Heat-bath dynamics of the Blume–Emery–Griffiths chain

Each site of an infinite chain has a spin +, 0 or −. A configuration's weight has a factor 2 for each bond ++ or −−, 1/4 for each bond +− or −+, 1/2 for each spin 0 and 2 for each spin +. At rate 1 each site is redrawn given all the others. Bound the generator's gap Δ in equilibrium.

All bounds are rounded outwards (lower ones down, upper ones up). The percentage width comes from the printed bounds.

Minus the generator is H = Σhᵢ, with projectors hᵢ = 1 − (conditional average over site i). In each context, with a dot for that site, the odds of +:0:− are
128:8:1 in +·+
16:2:1 in +·0 0·+
2:1:1 in +·− −·+
4:1:2 in 0·0
1:1:4 in 0·− −·0
1:4:32 in −·−

Path coupling gives Δ ≥ κ if a one-site difference between two copies always heals faster, by κ, than it spreads. The difference heals at rate 1, and spreads at the total variation by which it shifts a neighbour's law. When the site beyond is +, 0, −, that is:
difference | either side | worst total
+/0 | 240/2603, 36/133, 5/12 | 5/6
+/− | 119/274, 77/114, 91/148 | 77/57
0/− | 13/38, 17/42, 22/111 | 17/21
So κ = 1 − 77/57 = −20/57, which fails.

On 2 free sites (in parentheses) between fixed ones, the slowest blocks of H are
0(++,+0,+−,0+,00,0−,−+,−0,−−)0: [[252,−84,−42,−84,0,0,−42,0,0], [−672,1056,−42,0,−114,0,0,−228,0], [−672,−84,1421,0,0,−133,0,0,−532], [−672,0,0,1056,−114,−228,−42,0,0], [0,−456,0,−456,1368,−228,0,−228,0], [0,0,−133,−456,−114,1235,0,0,−532], [−672,0,0,−84,0,0,1421,−133,−532], [0,−456,0,0,−114,0,−133,1235,−532], [0,0,−133,0,0,−133,−133,−133,532]]/798, characteristic polynomial x(x − 2)⁴(798x² − 1076x + 285)(798x² − 2116x + 1325), eigenvalues 0, 0.362, 0.986, 1.01, 1.64, …
0(++,+0,+−,0+,00,0−,−+,−0,−−)− (and 1 more with this spectrum): eigenvalues 0, 0.394, 0.986, 1.01, 1.61, …

A short certificate, checked exactly, is M = 0.26{h₁,h₂} + 0.48{h₂,h₃} + 0.26{h₃,h₄} + 0.5{h₁,h₃} + 0.5{h₂,h₄} + {h₁,h₄} + ΣᵢΣ_P aᵢ(P) Pᵢ ≥ 0, where h = ΣP, with one projector P for each context:
context | a₁, a₂, a₃, a₄ | 1 − Σa
+·+ | 0.17, 0.3, 0.3, 0.16 | 0.07
+·0 | 0.1, 0.3, 0.3, 0.23 | 0.07
+·− | 0.05, 0.25, 0.45, 0.18 | 0.07
0·+ | 0.22, 0.33, 0.3, 0.08 | 0.07
0·0 | 0.13, 0.35, 0.33, 0.12 | 0.07
0·− | 0.1, 0.35, 0.4, 0.08 | 0.07
−·+ | 0.2, 0.43, 0.26, 0.04 | 0.07
−·0 | 0.06, 0.41, 0.36, 0.1 | 0.07
−·− | 0.08, 0.4, 0.4, 0.05 | 0.07
The anticommutators have total weight 1 at each distance up to 3, as in H², and farther terms commute and have products ≥ 0. So the translates of M add up to at most H² − 0.07H, and Δ ≥ 0.07.

The transfer matrix on +, 0, − is [[16,2,1], [8,2,4], [2,2,8]]/4. From 16x³ − 104x² + 150x − 7 = 0 its top eigenvalue is 4.385, with left vector (1, 0.1503, 0.1679) and right (1, 0.6013, 0.3358). Unrounded, these give P(++) = 0.795539, P(+0) = 0.059794, P(+−) = 0.016694, P(0+) = 0.059794, P(00) = 0.008988, P(0−) = 0.010038, P(−+) = 0.016694, P(−0) = 0.010038, P(−−) = 0.022421.

Upper bounds. A test function Σₓe^(ikx)uₓ gives Δ ≤ f/S, its Dirichlet form over its variance, per site. Below, [w] is 1 where the string w occurs and 0 elsewhere. For u = [−] at k = 0, f sums probability × rate × |change|² over one direction of each move that contributes: +(−→+)+ 0.00567 × 128/137 × 1; +(−→+)0 0.00341 × 16/19 × 1; +(−→+)− 0.00762 × 1/2 × 1; +(−→0)+ 0.00567 × 8/137 × 1; +(−→0)0 0.00341 × 2/19 × 1; +(−→0)− 0.00762 × 1/4 × 1; 0(−→+)+ 0.00341 × 16/19 × 1; 0(−→+)0 0.00205 × 4/7 × 1; 0(−→+)− 0.00458 × 1/6 × 1; 0(−→0)+ 0.00341 × 2/19 × 1; 0(−→0)0 0.00205 × 1/7 × 1; 0(−→0)− 0.00458 × 1/6 × 1; −(−→+)+ 0.00762 × 1/2 × 1; −(−→+)0 0.00458 × 1/6 × 1; −(−→+)− 0.0102 × 1/37 × 1; −(−→0)+ 0.00762 × 1/4 × 1; −(−→0)0 0.00458 × 1/6 × 1; −(−→0)− 0.0102 × 4/37 × 1. S is the Fourier sum of the covariances at all distances, and both come from unrounded values. The best few distinct bounds from each length of string, with k the best multiple of π/2 or π/3 for each u:
u | mean | covariance at distance 0, 1, … | k | S | f | Δ ≤
spin | 0.823 | 0.244, 0.107, 0.0506 | 0 | 0.650 | 0.157 | 0.242
[+] | 0.872 | 0.112, 0.0351, 0.0164 | 0 | 0.2437 | 0.08411 | 0.346
[−] | 0.0492 | 0.0467, 0.0200, 0.00941 | 0 | 0.122 | 0.0294 | 0.241
[+] − [0] | 0.793 | 0.322, 0.0558, 0.0252 | 0 | 0.5286 | 0.2793 | 0.529
[++] | 0.796 | 0.163, 0.0929, 0.0292 | 0 | 0.458 | 0.223 | 0.487
[−−] | 0.0224 | 0.0219, 0.00972, 0.00416 | 0 | 0.0571 | 0.0200 | 0.351
[+++] | 0.726 | 0.199, 0.135, 0.0773 | 0 | 0.716 | 0.418 | 0.584
[−−−] | 0.0102 | 0.0101, 0.00456, 0.00202 | 0 | 0.02656 | 0.01234 | 0.465
Optimizing u on 2, 3, 4, 5 sites (6, 18, 54, 162 parameters, 0.2 s) gives Δ ≤ 0.212, 0.200, 0.196, 0.194 at k = 0.

Lower bounds. Let εₘ be the least nonzero level of m consecutive terms with the worst fixed boundary. Terms more than 1 apart commute, so their products are ≥ 0, and ‖h‖ ≤ 1. Squaring the block and adding its translates, as Knabe did, then gives Δ ≥ (mεₘ − 1)/(m − 1), which no length below makes positive. Gosset and Mozgunov's weights j(m + 1 − j) on the terms give (35/32)(ε₅ − 1/7) at m = 5. More flexibly, a semidefinite program makes Σᵢⱼhᵢhⱼ/(m − |i − j|) − γΣhᵢ/m + Y⊗1 − 1⊗Y ≥ 0 on the block, where Y acts on the excited states of m − 1 terms, within each class of strings that they connect. Over all translates Y cancels and only distant products are missing, so H² ≥ γH and Δ ≥ γ.
m | largest matrix | εₘ ≥ | that boundary | Gosset–Mozgunov | unknowns in Y | γ | seconds
2 | 9 | 0.3621 | 0…0 | none | 27 | fails (≈ −0.0064) | 0.03
3 | 27 | 0.2414 | 0…− | none | 324 | 0.0739 | 0.2
4 | 81 | 0.1816 | −…− | none | 3159 | 0.112 | 11
5 | 243 | 0.1492 | −…− | 0.00693 | – | not run | 0.3

What mattered at m = 3. Each version of that inequality is limited by a worst block state (uncertified), whose products at distance 0, 1, … add up to about the best γ, in units of its energy. With Y = 0 it has 25, 50, 25% of its energy on successive terms (averaged over degenerate states), whereas Y forces equal shares.
version | % of its energy in the leading contexts | products by distance | γ
Y = 0 | +·−: 17, −·+: 17, 0·−: 15, −·0: 15, the rest: 36 | 1.000, −1.141, 0.011 | none
no products beyond distance 1 | +·−: 19, −·+: 19, −·−: 17, 0·−: 13, the rest: 32 | 1.0000, −0.9873 | 0.0126
full | +·−: 22, −·+: 22, −·−: 14, 0·−: 11, the rest: 31 | 1.0000, −0.9541, 0.0281 | 0.0739

So 0.112 ≤ Δ ≤ 0.194, a width of 42% of the upper bound.